Chiral 3-state clock chain, with J₁, J₂, J₃, D₂ and D₃

An infinite chain has angles φ that are multiples of 120°. The energy is the sum over i of w = J₁·2cos(φᵢ − φᵢ₋₁) + J₂·2cos(φᵢ − φᵢ₋₂) + J₃·2cos(φᵢ − φᵢ₋₃) + D₂·2cos(φᵢ − φᵢ₋₂ − 120°) + D₃·2cos(φᵢ − φᵢ₋₃ − 120°). Bound the least energy per site, E₀, over all sequences, for (J₁, J₂, J₃, D₂, D₃) = (3, 1, 1, −1, −2), (2, −1, 1, 2, 3) and (−3, 3, −1, 1, 2).

Only the turns φᵢ − φᵢ₋₁ matter. Write each as a digit, in units of 120°. A sequence is a walk v → v′ on 9 states, the last two symbols, and w(x) is the cost of appending x. For any function u, u(v′) − u(v) telescopes, so E₀ ≥ min [w + u(v′) − u(v)] over all steps. Any cycle's mean cost is an upper bound, and the best u reaches the minimum mean cycle.

For (3, 1, 1, −1, −2), no step is cheaper than appending 1 to 00, so E₀ ≥ −3 − 1 − 1 − 2 − 4 = −11. Let fₖ(v) = min [w + fₖ₋₁(v′)], with f₀ = 0, be the least cost of k steps from v.

v | w(0) | w(1) | w(2) | f₁ | f₂ | f₃ | f₄
00 | 13 | −11 | −2 | −11 | −13 | −18 | −23
01 | −2 | −2 | 4 | −2 | −7 | −12 | −20
02 | 7 | 4 | −11 | −11 | −13 | −18 | −29
10 | 4 | −5 | 1 | −5 | −10 | −12 | −17
11 | 4 | 1 | −5 | −5 | −10 | −18 | −23
12 | 10 | −5 | −5 | −5 | −13 | −18 | −23
20 | 10 | −2 | −8 | −8 | −19 | −21 | −26
21 | 7 | −8 | 1 | −8 | −13 | −18 | −26
22 | 1 | 1 | −2 | −2 | −7 | −18 | −20

Cutting the walk into free pieces of k steps gives E₀ ≥ min fₖ/k = −11, −19/2, −7, −29/4. Karp's algorithm finds the cycle (022), which gives E₀ ≤ −6, leaving gaps of 26%, 18%, 5.3%, 6.6%. Gaps are relative to the full range of the energy per site, from the minimum to the maximum mean cycle, 19. Take u = min [fₖ + 6k] over k = 0 to 4. Then no excess Δ = w + u(v′) − u(v) + 6 is negative:

v | u | Δ(0) | Δ(1) | Δ(2)
00 | −5 | 19 | 0 | 4
01 | 0 | 4 | 4 | 9
02 | −5 | 11 | 13 | 0
10 | 0 | 5 | 1 | 2
11 | 0 | 10 | 7 | 0
12 | −1 | 10 | 0 | 2
20 | −7 | 18 | 11 | 0
21 | −2 | 15 | 0 | 8
22 | 0 | 0 | 5 | 4

Δ vanishes along 22 → 20 → 02 → 22, which repeats (022), so E₀ = 2D₃ − J₂ − J₃ = −6. The only other such cycle, (112), shares no state with it, so there is no residual entropy. Now vary J₂ alone. As E₀ is concave, certificates at the crossings and limits (not shown) prove the whole table.

a ground state | E₀ | range
(12) | 2J₂ − 4 | J₂ ≤ −3
(112) | J₂ − 7 | −3 ≤ J₂ ≤ 1
(022) | −5 − J₂ | J₂ ≥ 1

For (2, −1, 1, 2, 3), no step is cheaper than appending 2 to 21, so E₀ ≥ −2 − 2 − 1 − 2 − 3 = −10.

v | w(0) | w(1) | w(2) | f₁ | f₂ | f₃ | f₄
00 | −1 | 8 | −7 | −7 | −14 | −24 | −25
01 | 14 | −7 | −7 | −7 | −11 | −18 | −28
02 | −1 | −7 | 8 | −7 | −17 | −18 | −28
10 | 5 | −1 | −4 | −4 | −11 | −21 | −22
11 | 5 | −4 | −1 | −4 | −8 | −12 | −22
12 | 2 | −1 | −1 | −1 | −11 | −21 | −22
20 | −4 | 2 | 2 | −4 | −11 | −18 | −28
21 | 8 | 2 | −10 | −10 | −11 | −21 | −31
22 | 8 | −10 | 2 | −10 | −20 | −21 | −31

So E₀ ≥ min fₖ/k = −10, −10, −8, −31/4. Karp's algorithm finds the cycle (122), which gives E₀ ≤ −7, leaving gaps of 19%, 19%, 6.3%, 4.7%. Gaps are relative to the full range, 16. Take u = min [fₖ + 7k] over k = 0 to 4. Then no excess Δ = w + u(v′) − u(v) + 7 is negative:

v | u | Δ(0) | Δ(1) | Δ(2)
00 | −3 | 6 | 18 | 0
01 | 0 | 21 | 0 | 0
02 | −3 | 9 | 0 | 12
10 | 0 | 9 | 6 | 0
11 | 0 | 12 | 3 | 6
12 | 0 | 9 | 3 | 0
20 | 0 | 0 | 9 | 6
21 | −3 | 18 | 12 | 0
22 | −6 | 21 | 0 | 9

Δ vanishes along 22 → 21 → 12 → 22, which repeats (122), so E₀ = J₂ − J₁ − J₃ − D₃ = −7. No other cycle ties. A cheapest fault, …(122) 12122 (122)…, pays 3 on 12 → 21. Now vary J₂ alone.

a ground state | E₀ | range
(12) | (4J₂ − 7)/2 | J₂ ≤ −5/2
(122) | J₂ − 6 | −5/2 ≤ J₂ ≤ 1/2
(1) | −5 − J₂ | J₂ ≥ 1/2

For (−3, 3, −1, 1, 2), no step is cheaper than appending 0 to 12, so E₀ ≥ −6 − 3 − 2 − 1 − 2 = −14.

v | w(0) | w(1) | w(2) | f₁ | f₂ | f₃ | f₄
00 | −5 | 7 | −2 | −5 | −13 | −18 | −23
01 | −2 | −2 | 4 | −2 | −10 | −18 | −26
02 | −11 | 4 | 7 | −11 | −13 | −18 | −26
10 | 4 | 1 | −5 | −5 | −16 | −18 | −23
11 | −8 | −5 | 13 | −8 | −13 | −24 | −29
12 | −14 | 13 | 1 | −14 | −16 | −21 | −29
20 | −2 | −2 | 4 | −2 | −7 | −15 | −20
21 | −11 | 4 | 7 | −11 | −16 | −27 | −29
22 | −5 | 7 | −2 | −5 | −7 | −12 | −20

So E₀ ≥ min fₖ/k = −14, −8, −9, −29/4. Karp's algorithm finds the cycle (01102), which gives E₀ ≤ −28/5, leaving gaps of 54%, 15%, 22%, 11%. Gaps are relative to the full range, 78/5. Take u = min [fₖ + (28/5)k] over k = 0 to 4. Then no excess Δ = w + u(v′) − u(v) + 28/5 is negative:

v | u | Δ(0) | Δ(1) | Δ(2)
00 | −9/5 | 3/5 | 54/5 | 0
01 | −18/5 | 12/5 | 0 | 24/5
02 | −27/5 | 0 | 24/5 | 18
10 | −24/5 | 63/5 | 39/5 | 0
11 | −36/5 | 0 | 3/5 | 87/5
12 | −42/5 | 0 | 84/5 | 15
20 | 0 | 9/5 | 0 | 21/5
21 | −51/5 | 0 | 63/5 | 72/5
22 | 0 | 3/5 | 12/5 | 18/5

Δ vanishes along 02 → 20 → 01 → 11 → 10 → 02, which repeats (01102), so E₀ = (J₁ − 5J₂ + J₃ + D₂ − 5D₃)/5 = −28/5. No other cycle ties. A cheapest fault, …(01102) 011102 (01102)…, pays 3/5 on 11 → 11. Now vary D₃ alone.

a ground state | E₀ | range
(022) | 2D₃ − 2 | D₃ ≤ −5/3
(02) | (D₃ − 9)/2 | −5/3 ≤ D₃ ≤ 0
(0102) | (−18 − D₃)/4 | 0 ≤ D₃ ≤ 6/5
(01102) | (−18 − 5D₃)/5 | D₃ ≥ 6/5